Elementary eigenfunctions of AlN¹⁹⁺ at E = −2

An electron in ℝ³ has H = −½Δ − 13/r_A − 7/r_B in atomic units, with A and B fixed R apart. In ξ = (r_A+r_B)/R and η = (r_B−r_A)/R, some eigenfunctions are an exponential times a polynomial. At which distances does that happen for axial angular momentum 2 and energy −2? Which levels are these, and what bounds follow at other R?

Bounds are rounded outwards (lower ones down, upper ones up). Slacks come from the printed bounds.

Put p = R and ψ = (x+iy)²f(ξ)g(η), with AB along z. Then 2r_Ar_B(H + 2) acts on fg as X + Y, where
X = −(ξ²−1)∂² − 6ξ∂ + p²(ξ²−1) − 20pξ and Y = −(1−η²)∂² + 6η∂ + p²(1−η²) − 6pη,
the last coefficients being R times the charges' sum 20 and difference 6. A solution needs Xf = αf and Yg = −αg. With s = ξ − 1, X acts as follows on the powers of s that multiply e^(−ps):
1 → −14p − 14ps,
s → −6 + (−10p − 6)s − 12ps²,
s² → −16s + (−6p − 14)s² − 10ps³,
s³ → −30s² + (−2p − 24)s³ − 8ps⁴,
s⁴ → −48s³ + (2p − 36)s⁴ − 6ps⁵,
s⁵ → −70s⁴ + (6p − 50)s⁵ − 4ps⁶,
s⁶ → −96s⁵ + (10p − 66)s⁶ − 2ps⁷,
s⁷ → −126s⁶ + (14p − 84)s⁷.
So it keeps polynomials of degree 7. In w = −η − 1, −Y has the same form, and keeps those of degree 0:
1 → 0.

The constant forces α = 0. The leading minors of minus the 8×8 tridiagonal matrix are
14p,
140p²,
840p³ − 728p²,
1680p⁴ − 23296p³ − 17472p²,
−3360p⁵ − 215488p⁴ − 524160p³ − 628992p²,
20160p⁶ + 419328p⁵ + 2154880p⁴ − 15095808p³ − 31449600p²,
−201600p⁷ − 1572480p⁶ + 88874240p⁵ + 494457600p⁴ − 440294400p³ − 2075673600p²,
2822400p⁸ − 1481998336p⁶ + 51502703616p⁴ − 174356582400p².
The last vanishes, for p ≠ 0, exactly when 225p⁶ − 118144p⁴ + 4105764p² − 13899600 = 0. That has 3 positive roots. The zeros of f on ξ > 1 and of g on |η| < 1 then say which level it is, by Sturm's theorem, and it is named after its united-atom limit.

p ≈ 1.949, R₀ in [1.9486, 1.9487], α = 0: f ≈ (ξ+0.67)(ξ−1.36)(ξ−1.94)(ξ−2.74)(ξ−3.80)(ξ−5.20)(ξ−7.17)e^(−pξ) has 6 nodes and g ≈ e^(pη) has no node, so this is 9dδ.
p ≈ 5.774, R₀ in [5.7741, 5.7742], α = 0: f ≈ (ξ+0.88)(ξ+0.66)(ξ−1.12)(ξ−1.32)(ξ−1.63)(ξ−2.06)(ξ−2.69)e^(−pξ) has 5 nodes and g ≈ e^(pη) has no node, so this is 8dδ.
p ≈ 22.09, R₀ in [22.089, 22.09], α = 0: f ≈ (ξ+0.97)(ξ+0.91)(ξ+0.82)(ξ−1.03)(ξ−1.09)(ξ−1.17)(ξ−1.31)e^(−pξ) has 4 nodes and g ≈ e^(pη) has no node, so this is 7dδ.

By the virial theorem the product RE falls along a level as R grows. So (−2)R₀/R is a lower bound at every R < R₀, and an upper bound at every R > R₀. Here it is beside enclosures from long Laguerre and Legendre series with proved tails, the slack being its distance from their nearer end:
level | R | bound | enclosure | slack/(−E)
9dδ | 1.8 | E ≥ −2.166 | [−2.026, −2.025] | 6.9%
9dδ | 2 | E ≤ −1.948 | [−1.992, −1.991] | 2.2%
8dδ | 5.5 | E ≥ −2.100 | [−2.020, −2.019] | 4.0%
8dδ | 6 | E ≤ −1.924 | [−1.985, −1.984] | 3.0%
7dδ | 20 | E ≥ −2.209 | [−2.025, −2.024] | 9.1%
7dδ | 23 | E ≤ −1.920 | [−1.991, −1.990] | 3.5%